Handy–Bessis bounds for the potential 2/r⁶ + 1/r⁵ + 0.5r (three dimensions, ℓ = 0)

A particle in three dimensions has H = ½p² + V(r), with V = 2/r⁶ + 1/r⁵ + 0.5r and ħ = m = 1. Its angular momentum is ℓ = 0. Bound the lowest level of this sector, E₀.

Bounds, including derived ones, are rounded outwards (lower ones down, upper ones up). Widths and widening factors come from the printed numbers.

The reduced radial function u obeys −0.5u″ + Uu = Eu, with U = V, and vanishes at the origin faster than any power. The lowest state has no node, so μₜ = ∫rᵗu dr are the moments of a positive measure. For a test function h, (H − E)h = R with
  R = −0.5h″ + (0.5r + r⁻⁵ + 2r⁻⁶ − E)h.
At E = E₀, ∫Ru dr = 0. Taking h = rᵗ for any integer t gives
  0.5μₜ₊₁ − Eμₜ − 0.5t(t − 1)μₜ₋₂ + μₜ₋₅ + 2μₜ₋₆ = 0
With μ₀ = 1, in terms of E, μ₁, μ₋₁, μ₂, μ₋₂, μ₋₃ and μ₋₄,
  μ₋₆ = 0.5E − 0.25μ₁ − 0.25Eμ₁ + 0.125μ₂ + 0.25μ₋₄
  μ₋₇ = (−4 − 4E + 2μ₁ + 2Eμ₁ + 8Eμ₋₁ − μ₂ + 8μ₋₃ − 2μ₋₄)/16
  μ₋₅ = 0.5Eμ₁ − 0.25μ₂ − 0.5μ₋₄
  μ₋₈ = (4 + 4E − 2μ₁ − 2Eμ₁ − 8μ₋₁ − 8Eμ₋₁ + μ₂ + 16Eμ₋₂ − 8μ₋₃ + 50μ₋₄)/32

Their Hankel matrix must be positive, also when weighted by r. Where that fails, some h has R > 0, which the integral above forbids at E₀. At E = 1.4,
  h = r⁴ + 100r³ − 1000r² + 3000r − 2170 + 500r⁻¹
  h″ = 12r² + 600r − 2000 + 1000r⁻³
  R = 0.5r⁵ + 48.6r⁴ − 640r³ + 2894r² − 5585r + 4288 − 699r⁻¹ + 102r⁻² − 1300r⁻³ + 1000r⁻⁴ + 3830r⁻⁵ − 3840r⁻⁶ + 1000r⁻⁷
R is positive for r > 0, with minimum 10 at r ≈ 1.96. As h > 0 too, the local energy E + R/h exceeds E, and E₀ > 1.4 (Barta).
At E = 1.5,
  h = r⁵ − 50r⁴ + 1000r³ − 7000r² + 19100r − 15400 + 2700r⁻¹ + 1000r⁻²
  h″ = 20r³ − 600r² + 6000r − 14000 + 5400r⁻³ + 6000r⁻⁴
  R = 0.5r⁶ − 26.5r⁵ + 575r⁴ − 5010r³ + 20350r² − 39350r + 31451 − 3598r⁻¹ − 600r⁻² − 7700r⁻³ + 2100r⁻⁴ + 22800r⁻⁵ − 28100r⁻⁶ + 6400r⁻⁷ + 2000r⁻⁸
R is positive for r > 0, with minimum 2.1 at r ≈ 2.06. Also h > 0, so E₀ > 1.5.
At E = 1.77,
  h = r⁵ + 100r⁴ − 2000r³ + 13700r² − 40500r + 50240 − 28000r⁻¹ + 6000r⁻²
  h″ = 20r³ + 1200r² − 12000r + 27400 − 56000r⁻³ + 36000r⁻⁴
  R = 0.5r⁶ + 48.23r⁵ − 1177r⁴ + 10380r³ − 45099r² + 102805r − 116623.8 + 52662r⁻¹ − 12420r⁻² + 37700r⁻³ − 31100r⁻⁴ − 30760r⁻⁵ + 72480r⁻⁶ − 50000r⁻⁷ + 12000r⁻⁸
R is positive for r > 0, with minimum 24 at r ≈ 1.46. Here h changes sign at r ≈ 0.800 and 4.42. Kept only where h < 0, so that hR < 0, the test function is a trial state of energy below E, so E₀ < 1.77.
The table has the best bounds found as more moments are used, each with an exactly checked h. Diagonalization guides the search for E. The interval's width is relative to the first excitation energy in this sector, E₁ − E₀ ≈ 0.848.

moments | matrix size | E₀ | width | seconds
r⁻⁵ to r³ | 5 | ≥ 1.00 | — | 0.03
r⁻⁶ to r⁴ | 6 | ≥ 1.25 | — | 0.03
r⁻⁷ to r⁵ | 7 | ≥ 1.49 | — | 0.03
r⁻⁸ to r⁶ | 8 | [1.53, 1.74] | 0.25 | 0.05
r⁻⁹ to r⁷ | 9 | [1.625, 1.74] | 0.14 | 0.08
r⁻¹¹ to r⁹ | 11 | [1.6470, 1.656] | 0.011 | 0.1
r⁻¹³ to r¹¹ | 13 | [1.64850, 1.64929] | 9.3×10⁻⁴ | 0.1
r⁻¹⁵ to r¹³ | 15 | [1.64889, 1.649030] | 1.7×10⁻⁴ | 0.2
r⁻¹⁷ to r¹⁵ | 17 | [1.648993, 1.6490014] | 9.9×10⁻⁶ | 0.3
r⁻²¹ to r¹⁹ | 21 | [1.648998708, 1.64899884] | 1.6×10⁻⁷ | 0.6

With moments from r⁻¹¹ to r⁹: leaving out the matrix weighted by r widens the interval to [1.53, 1.657], by a factor of 14.

Let E* be the lowest level for ℓ = 1. With test functions h,
  R = −0.5h″ + (0.5r + r⁻² + r⁻⁵ + 2r⁻⁶ − E)h
  0.5μₜ₊₁ − Eμₜ − 0.5(t + 1)(t − 2)μₜ₋₂ + μₜ₋₅ + 2μₜ₋₆ = 0
  μ₋₆ = 0.5E − 0.25μ₁ − 0.25Eμ₁ + 0.25μ₋₁ + 0.125μ₂ − 0.5μ₋₂ + 0.25μ₋₄
  μ₋₇ = (−4 − 4E + 2μ₁ + 2Eμ₁ − 2μ₋₁ + 8Eμ₋₁ − μ₂ + 4μ₋₂ − 2μ₋₄)/16
  μ₋₅ = 0.5Eμ₁ − 0.5μ₋₁ − 0.25μ₂ − 0.5μ₋₄
At E = 1.65,
  h = r⁴ + 100r³ − 1100r² + 3700r − 3330 + 1000r⁻¹
  h″ = 12r² + 600r − 2200 + 2000r⁻³
  R = 0.5r⁵ + 48.35r⁴ − 715r³ + 3660r² − 7970r + 5994.5 + 2051r⁻¹ − 3228r⁻² − 900r⁻³ + 1500r⁻⁴ + 4070r⁻⁵ − 5660r⁻⁶ + 2000r⁻⁷
R is positive for r > 0, with minimum 1.6 at r ≈ 2.23. Also h > 0, so E* > 1.65.
At E = 2,
  h = r⁵ − 230r³ + 2170r² − 7600r + 10650 − 6500r⁻¹ + 1500r⁻²
  h″ = 20r³ − 1380r + 4340 − 13000r⁻³ + 9000r⁻⁴
  R = 0.5r⁶ − 2r⁵ − 115r⁴ + 1536r³ − 8140r² + 20985r − 24549 + 6152r⁻¹ + 7420r⁻² + 1710r⁻³ − 6260r⁻⁴ − 4550r⁻⁵ + 14800r⁻⁶ − 11500r⁻⁷ + 3000r⁻⁸
R is positive for r > 0, with minimum 8.1 at r ≈ 3.66. Here h changes sign at r ≈ 0.979 and 4.84, so E* < 2.
Moments from r⁻²¹ to r¹⁹ put E* in [1.84884888, 1.84884904], and E* − E₀ in [0.199850040, 0.199850332].